At which order in the interaction does each density-matrix bound fail? PNP⁻, (8e, 6o)

The model geometry is linear, with these bond lengths in Å: each P–N 1.58. H is the Coulomb Hamiltonian of 8 electrons in the 6 active orbitals of a ¹Ag CASSCF/cc-pVDZ solution, with 15 inner orbitals (6 ag, 1 b₂g, 1 b₃g, 5 b₁u, 1 b₂u, 1 b₃u) kept full. The orbitals listed are the canonical Hartree–Fock orbitals of this H. This finite model is defined by its integrals in double precision, and its lower bounds say nothing about the continuum.

Orbitals (D2h labels; main atomic weights):
1 (b₂u), 2 (b₃u): π(P–N); N 2p 64%, P 3p 35%
3 (b₂g), 4 (b₃g): nonbonding π; P 3p 99%
5 (b₂u), 6 (b₃u): π*(P–N); P 3p 65%, N 2p 34%

The determinant Φ with occupations |222200⟩ lies at −735.8558 hartree. E is H's lowest singlet eigenvalue, in millihartree (mEh) from there, and −E will be called the correlation energy. Now let F be Φ's Fock operator and H(λ) = F + λ(H − F), with integrals again in double precision. E(λ) is its lowest singlet eigenvalue minus ⟨Φ|H(λ)|Φ⟩. How do the lower bounds on E(λ)/λ² depend on λ?

Energy bounds are rounded outwards (lower ones down, upper ones up). The gaps and percentages that follow come from the printed numbers.

⟨H⟩ is linear in the one- and two-electron density matrices (the moments), so its minimum under conditions that every state obeys is a lower bound, here certified in interval arithmetic. The minimizing moments are called the optimum. With annihilators a, occupations n = a†a and their total N, ⟨B†B⟩ ≥ 0 for any linear combination B of monomials aa (D), a†a† (Q) or a†a (G). For aaa (T1) or a†aa (T2), the three-electron terms cancel in ⟨B†B + BB†⟩ ≥ 0. The moments are spin-invariant, and obey the sum rules ⟨X(N − 8)⟩ = ⟨XS_z⟩ = 0 for X = 1 or a†a.

The orbital energies are −294, −294, −31, −31, 282, 282 mEh. As λ → 0, E/λ² tends to the MP2 energy. In it, moving electrons i,j → a,b gives −c(x² + y² − xy)/Δ, with the repulsion integrals x = (i,a|j,b) and y = (i,b|j,a), the rise Δ in orbital energies, and c = 1, 2 or 4 orderings of the indices. The largest terms are:
3,4 → 5,6: (3,5|4,6) = 8 and (3,6|4,5) = 73, so −4×(8² + 73² − 8×73)/626 = −30.7
1,2 → 5,6: (1,5|2,6) = −76 and (1,6|2,5) = −9, so −4×(76² + 9² − 76×9)/1152 = −18.0
4,4 → 5,5: (4,5|4,5) = 89, so −89²/626 = −12.7
3,3 → 6,6: (3,6|3,6) = 89, so −89²/626 = −12.7
2,2 → 6,6: (2,6|2,6) = 94, so −94²/1152 = −7.7
1,1 → 5,5: (1,5|1,5) = 94, so −94²/1152 = −7.7
From unrounded integrals, all terms add up to −88.87 (uncertified).

Bounds on E/λ², from above by the numerically exact full-CI state Ψ, with each gap as a share of that correlation energy. Pauli caps each spin orbital at one electron, and – was not solved. At λ = 2, the lowest state is no longer one that resembles Φ.
λ | weight of Φ | upper | D+Pauli | DQ | DG | DQG | DQG+T1 | DQG+T1+T2
1/32 | 0.99989 | −89.0935 | −61676 (69126%) | −263.0 (195%) | −107.72 (21%) | −89.527 (0.49%) | −89.1858 (0.10%) | –
1/16 | 0.99954 | −89.3300 | −30839 (34423%) | −264.9 (197%) | −108.41 (21%) | −89.796 (0.52%) | −89.4521 (0.14%) | –
1/8 | 0.9981 | −89.8458 | −15420 (17063%) | −268.6 (199%) | −109.9 (22%) | −90.420 (0.64%) | −90.076 (0.26%) | −89.8484 (0.0029%)
1/4 | 0.9923 | −91.0616 | −7711 (8368%) | −275.3 (202%) | −113.0 (24%) | −92.020 (1.1%) | −91.672 (0.67%) | −91.0809 (0.021%)
1/2 | 0.9670 | −94.3173 | −3856 (3988%) | −284.8 (202%) | −120.4 (28%) | −96.74 (2.6%) | −96.242 (2.0%) | −94.4738 (0.17%)
1 | 0.841 | −104.44 | −1929 (1747%) | −285.8 (174%) | −141.0 (35%) | −113.75 (8.9%) | −113.08 (8.3%) | −107.00 (2.5%)
2 | 0.000 | −151.2 | −1069 (607%) | −267.5 (77%) | −214.1 (42%) | −180.5 (19%) | −180.5 (19%) | −174.9 (16%)
−1/2 | 0.9718 | −86.7673 | −7117 (8102%) | −226.5 (161%) | −100.46 (16%) | −88.660 (2.2%) | −88.249 (1.7%) | −86.8303 (0.073%)
−1 | 0.890 | −85.998 | −3850 (4377%) | −194.3 (126%) | −99.17 (15%) | −91.36 (6.2%) | −90.76 (5.5%) | −86.393 (0.46%)
seconds at λ = 1 | – | – | 0.02 | 0.03 | 0.05 | 0.06 | 0.1 | 0.3

If a gap in E goes as λᵖ, then doubling λ multiplies the gap in E/λ² by 2ᵖ⁻².
conditions | λ | p
D+Pauli | 1/32 to 1/16 | 2 + log₂(30749.67/61586.9065) = 1.0
DQ | 1/32 to 1/16 | 2 + log₂(175.57/173.9065) = 2.0
DG | 1/32 to 1/16 | 2 + log₂(19.08/18.6265) = 2.0
DQG | 1/32 to 1/16 | 2 + log₂(0.466/0.4335) = 2.1
DQG+T1 | 1/32 to 1/16 | 2 + log₂(0.1221/0.0923) = 2.4
DQG+T1+T2 | 1/8 to 1/4 | 2 + log₂(0.0193/0.0026) = 4.9
To judge by these couplings: D+Pauli fails already at first order; DQ, DG and DQG get the second-order (MP2) term wrong; DQG+T1+T2 has an error that falls much faster than λ²; the order is not clear for DQG+T1.

An eigenvalue is the least value of a condition's mean square over B with coefficients of norm 1. These are uncertified, like the moments below (– if above −10⁻⁵).
λ | 1/8 | 1/4 | 1/2 | 1 | 2 | −1/2 | −1
G at the DQ optimum | −0.017 | −0.069 | −0.25 | −0.64 | −1.0 | −0.15 | −0.34
T1 at the DQG optimum | −0.00003 | −0.00015 | −0.00090 | −0.0091 | – | −0.00042 | −0.0032
T2 at the DQG optimum | −0.00005 | −0.00020 | −0.0011 | −0.017 | −0.13 | −0.00059 | −0.0069

At λ = 1/4, the DQ optimum violates G, for example on orbitals 3, 4 [nonbonding π] and 5, 6 [π*(P–N)]. Take B₁ = a†₅↑a₄↑, B₂ = a†₄↓a₅↓ and B₃ = a†₃↑a₆↑.
rounded mean of | Ψ | DQ
B₁†B₁ = n₄↑(1−n₅↑) = n₄↑ − n₄↑n₅↑ | 0.996 | 0.988
B₂†B₂ = (1−n₄↓)n₅↓ = n₅↓ − n₄↓n₅↓ | 0.003 | 0.009
B₃†B₃ = (1−n₃↑)n₆↑ = n₆↑ − n₃↑n₆↑ | 0.003 | 0.009
B₁†B₂ = a†₄↑a₅↑a†₄↓a₅↓ = a†₄↑a†₄↓a₅↓a₅↑ | −0.037 | −0.098
B₁†B₃ = a†₄↑a₅↑a†₃↑a₆↑ = −a†₃↑a†₄↑a₆↑a₅↑ | −0.025 | −0.096
B₂†B₃ = a†₅↓a₄↓a†₃↑a₆↑ = −a†₃↑a†₅↓a₆↑a₄↓ | 0.002 | 0.000
For B = B₁ + 4B₂ + 4B₃, the last column gives ⟨B†B⟩ = 0.988 + 16×0.009 + 16×0.009 − 8×0.098 − 8×0.096 + 32×0.000 = −0.276, against 0.660 in Ψ.

At λ = 1/4, the DQG optimum violates T1, for example on orbitals 1, 2 [π(P–N)], 3 [nonbonding π] and 6 [π*(P–N)]. Take B₁ = a₃↑a₁↓a₁↑, B₂ = a₃↑a₂↓a₂↑ and B₃ = a₆↓a₆↑a₃↑ (braces are anticommutators).
rounded mean of | Ψ | DQG
{B₁†, B₁} = n₁↑n₁↓n₃↑ + (1−n₁↑)(1−n₁↓)(1−n₃↑) = 1 − n₁↑ − n₁↓ − n₃↑ + n₁↑n₁↓ + n₁↑n₃↑ + n₁↓n₃↑ | 0.995639 | 0.995694
{B₂†, B₂} = n₂↑n₂↓n₃↑ + (1−n₂↑)(1−n₂↓)(1−n₃↑) | 0.995632 | 0.995692
{B₃†, B₃} = n₃↑n₆↑n₆↓ + (1−n₃↑)(1−n₆↑)(1−n₆↓) | 0.000488 | 0.000532
{B₁†, B₂} = [n₃↑ + (1−n₃↑)]a†₁↑a†₁↓a₂↓a₂↑ = a†₁↑a†₁↓a₂↓a₂↑ | 0.000090 | 0.000247
{B₁†, B₃} = [n₃↑ + (1−n₃↑)]a†₁↑a†₁↓a₆↓a₆↑ = a†₁↑a†₁↓a₆↓a₆↑ | −0.002129 | −0.005494
{B₂†, B₃} = [n₃↑ + (1−n₃↑)]a†₂↑a†₂↓a₆↓a₆↑ = a†₂↑a†₂↓a₆↓a₆↑ | −0.021098 | −0.022844
For B = B₁ + 3B₂ + 123B₃, the last column gives ⟨B†B + BB†⟩ = 0.995694 + 9×0.995692 + 15129×0.000532 + 6×0.000247 − 246×0.005494 − 738×0.022844 = −0.203364, against 1.245761 in Ψ.

At λ = 1/4, the DQG optimum violates T2, for example on orbitals 1, 2 [π(P–N)] and 5, 6 [π*(P–N)]. Take B₁ = a†₂↓a₆↑a₁↓ and B₂ = a†₂↓a₅↓a₂↑.
rounded mean of | Ψ | DQG
{B₁†, B₁} = n₁↓(1−n₂↓)n₆↑ + (1−n₁↓)n₂↓(1−n₆↑) = n₂↓ − n₁↓n₂↓ + n₁↓n₆↑ − n₂↓n₆↑ | 0.00091 | 0.00100
{B₂†, B₂} = n₂↑(1−n₂↓)n₅↓ + (1−n₂↑)n₂↓(1−n₅↓) | 0.00044 | 0.00035
{B₁†, B₂} = [(1−n₂↓) + n₂↓]a†₁↓a†₆↑a₅↓a₂↑ = a†₁↓a†₆↑a₅↓a₂↑ | 0.00062 | 0.00066
In the last column the cross term's size exceeds the Cauchy–Schwarz limit √(0.00100×0.00035) = 0.00059. For B = B₁ − 2B₂, ⟨B†B + BB†⟩ = 0.00100 + 4×0.00035 − 4×0.00066 = −0.00024, against 0.00019 in Ψ.

At λ = 2, the DQ optimum violates G, for example on orbitals 3, 4 [nonbonding π] and 5, 6 [π*(P–N)]. Take B₁ = a†₆↓a₃↓ and B₂ = a†₅↑a₄↑.
rounded mean of | Ψ | DQ
B₁†B₁ = n₃↓(1−n₆↓) = n₃↓ − n₃↓n₆↓ | 0.134 | 0.230
B₂†B₂ = n₄↑(1−n₅↑) = n₄↑ − n₄↑n₅↑ | 0.134 | 0.230
B₁†B₂ = a†₃↓a₆↓a†₅↑a₄↑ = −a†₃↓a†₅↑a₆↓a₄↑ | 0.006 | −0.805
In the last column the cross term's size exceeds the Cauchy–Schwarz limit √(0.230×0.230) = 0.230. For B = B₁ + B₂, ⟨B†B⟩ = 0.230 + 0.230 − 2×0.805 = −1.150, against 0.280 in Ψ.

At λ = −1, the DG optimum violates Q, for example on orbitals 3, 4 [nonbonding π] and 5, 6 [π*(P–N)]. Take B₁ = a†₅↑a†₆↑ and B₂ = a†₃↑a†₄↑.
rounded mean of | Ψ | DG
B₁†B₁ = (1−n₅↑)(1−n₆↑) = 1 − n₅↑ − n₆↑ + n₅↑n₆↑ | 0.905 | 0.895
B₂†B₂ = (1−n₃↑)(1−n₄↑) = 1 − n₃↑ − n₄↑ + n₃↑n₄↑ | 0.014 | 0.002
B₁†B₂ = a₆↑a₅↑a†₃↑a†₄↑ = a†₃↑a†₄↑a₆↑a₅↑ | −0.107 | −0.111
In the last column the cross term's size exceeds the Cauchy–Schwarz limit √(0.895×0.002) = 0.042. For B = B₁ + 6B₂, ⟨B†B⟩ = 0.895 + 36×0.002 − 12×0.111 = −0.365, against 0.125 in Ψ.

The DQ gap is 5.0 times the DG gap with repulsion (λ = 1), and 8.2 times it with attraction (λ = −1).